Bosons with frustrated hopping on the hyperkagome lattice at fixed chemical potential: moment bootstrap

Each site of the infinite hyperkagome lattice (corner-sharing triangles in three dimensions) holds any number of bosons, n = b†b. A site has 4 neighbours.
H = Σ_⟨ij⟩ (b_i†b_j + h.c.) + 10 Σ n_i(n_i − 1) − 4 Σ n_i.
Bound e, the lowest energy per site over all particle numbers.

Bounds and proved ranges are rounded outwards (lower ends down, upper ends up). Gaps come from the rounded bounds.

For a first lower bound, dropping (b_i + b_j)†(b_i + b_j) ≥ 0 from every bond leaves 10n(n − 1) − 8n on each site. For n = 0, 1, 2, … this convex function starts 0, −8, 4, 36, so e ≥ −8.

Trial states give the upper bounds −4 from mean-field theory, which has n = 1; −4.178 from a product of clusters of 4 sites.

The bootstrap works with the moments of a large periodic lattice's ground state, which stays a ground state when averaged over the space group, complex conjugation and the global phase. Let 1 be a neighbour of site 0, and average over the choices. Then
e = −4⟨n⟩ + 10⟨b†²b²⟩ + 4⟨b₀†b₁⟩.
Minimizing this under constraints that the ground state obeys gives a lower bound. For any operators O, the matrix ⟨O†O′⟩ is positive (positivity), and ⟨[H, O]⟩ = 0 (stationarity). As no O can lower the energy, the matrix G(O, O′) = ½⟨O†[H, O′] + O′†[H, O]⟩ is positive too (stability). For example,
G(b, b) = 4⟨n⟩ − 20⟨b†²b²⟩ − 4⟨b₀†b₁⟩
G(b†, b†) = −4 + 36⟨n⟩ + 20⟨b†²b²⟩ + 4⟨b₀†b₁⟩
G(n, n) = −4⟨b₀†b₁⟩
G(b², b²) = −12⟨b†²b²⟩ − 40⟨b†³b³⟩ − 8⟨b₀†²b₀b₁⟩
G(b†b², b†b²) = −16⟨b†²b²⟩ − 56⟨b†³b³⟩ − 20⟨b†⁴b⁴⟩ − 8⟨b₀†²b₀b₁⟩ − 4⟨b₀†³b₀²b₁⟩
G(b†², b†²) = 24 + 288⟨n⟩ + 252⟨b†²b²⟩ + 40⟨b†³b³⟩ + 16⟨b₀†b₁⟩ + 8⟨b₀†²b₀b₁⟩
G(b, b†b²) = −16⟨b†²b²⟩ − 20⟨b†³b³⟩ − 4⟨b₀†²b₀b₁⟩

The first rung is positivity for the operators 1, b₀², b₀³, and b, b† and n on site 0 and its 4 neighbours. Later rungs add stationarity and stability, which grow with the moments in use, and these groups of operators with their adjoints (not counting any that the first rung has):
hops (8 operators): b_i†b_j, n_j on bonds at site 0
far (48 operators): b within three steps
two-step (28 operators): b_i†b_k for two-step paths that contain site 0, other than the hops
cubics (42 operators): b_i, n_i b_i, n_i b_j, b_i†b_j² on the hops' bonds
pairs (17 operators): b_i², b_i b_j there
quartics (25 operators): b_i†²b_i², b_i†²b_i b_j, n_i n_j there
integers: ⟨O†(n₀ − m)(n₀ − m − 1)O′⟩ is positive, for m = 0…3 and O of degree 2 or less
Each dual certificate is checked in interval arithmetic. Its residual is controlled by a priori bounds ⟨b†ᵏbᵏ⟩ ≤ 1.4, 0.57, 0.21, 0.11, … for k = 1, 2, …, which follow from G(bᵏ, bᵏ) ≥ 0.

Each row keeps the earlier constraints. Where there was a choice, the first column shows the gap that each candidate would leave, and the best was taken. Gaps to −4.178 are relative to the size of the best trial state's hopping energy, which is 0.336.
gap if added | added | moments | largest matrix | e ≥ | gap | seconds (other candidates excluded)
– | first rung | 9 | 6 | −6.001 | 543% | 0.03
– | stationarity and stability | 15 | 6 | −6.001 | 543% | 0.02
hops 253%, far 543%, two-step 389%, cubics 92%, pairs 543%, quartics 543%, integers 542% | cubics | 66 | 26 | −4.486 | 92% | 0.07
hops 87%, far 80%, two-step 91%, pairs 83%, quartics 88%, integers 69% | integers | 105 | 26 | −4.410 | 69% | 0.1
hops 69%, far 57%, two-step 69%, pairs 69%, quartics 69% | far | 306 | 50 | −4.371 | 57% | 0.6
hops 57%, two-step 57%, pairs 57%, quartics 57% | pairs | 332 | 50 | −4.370 | 57% | 1
hops 57%*, two-step 57%, quartics 57% | quartics | 363 | 50 | −4.368 | 57% | 0.9
hops 56%, two-step 56% | hops | 947 | 50 | −4.365 | 56% | 6
– | two-step | 1035 | 67 | −4.361 | 54% | 6
The last rung has 125 stationarity equations. Its gap is 129% without stability, 58% without far, 58% without cubics, 57%* without quartics, 56% without hops, 56% without two-step, 55% without integers, 55% without stationarity and still 54% without pairs. An asterisk means that the solver stalled short of the optimum, and the entry is the best that was certified with those constraints or some of them.

Some optimal moments of the first and last rungs follow. They are uncertified, and quantities at an optimum use their unrounded values. Extremizing a moment on the last rung, with the energy held below the best trial state's, proves a range for it. A dash marks a first-rung moment that isn't in e, or a range that wasn't calculated.
moment | first rung | last rung | proved range
⟨n⟩ | 1.000 | 0.995 | 0.930 to 1.003
⟨b†²b²⟩ | 0.000 | 0.030 | 0.022 to 0.035
⟨b₀†b₁⟩ | −0.500 | −0.170 | −0.191 to −0.136
⟨n₀n₁⟩ | – | 0.983 | –
⟨b†³b³⟩ | – | 0.0004 | –
At the last optimum, G(b, b†b²)² ≤ G(b, b) G(b†b², b†b²) reads 0.163² ≤ 4.06 × 0.157. The bounds leave open whether the density is exactly 1. Maximizing e under the same constraints, with no trial state, gives e ≤ −4.174. In all, −4.361 ≤ e ≤ −4.178. Fitted to the last rung's moments, the operator A ≈ b₀ + 16n₀b₀ + 1.7 Σ_j b_j − 0.068n₀ Σ_j b_j + 0.9 Σ_j n_j b_j has ⟨A†A⟩ = 0.048 before rounding, against 1.0 for its first term alone, so its square is a nearly tight constraint.

With stationarity, stability, cubics, integers and far added, at other chemical potentials:
coefficient of Σ n | e ≥ | trial state's e | ⟨n⟩
1 | −0.42 | −0.16 | 0.16 to 0.67
−9 | −9.38 | −9.17 | 0.970 to 1.020
−14 | −14.41 | −14.17 | 0.982 to 1.081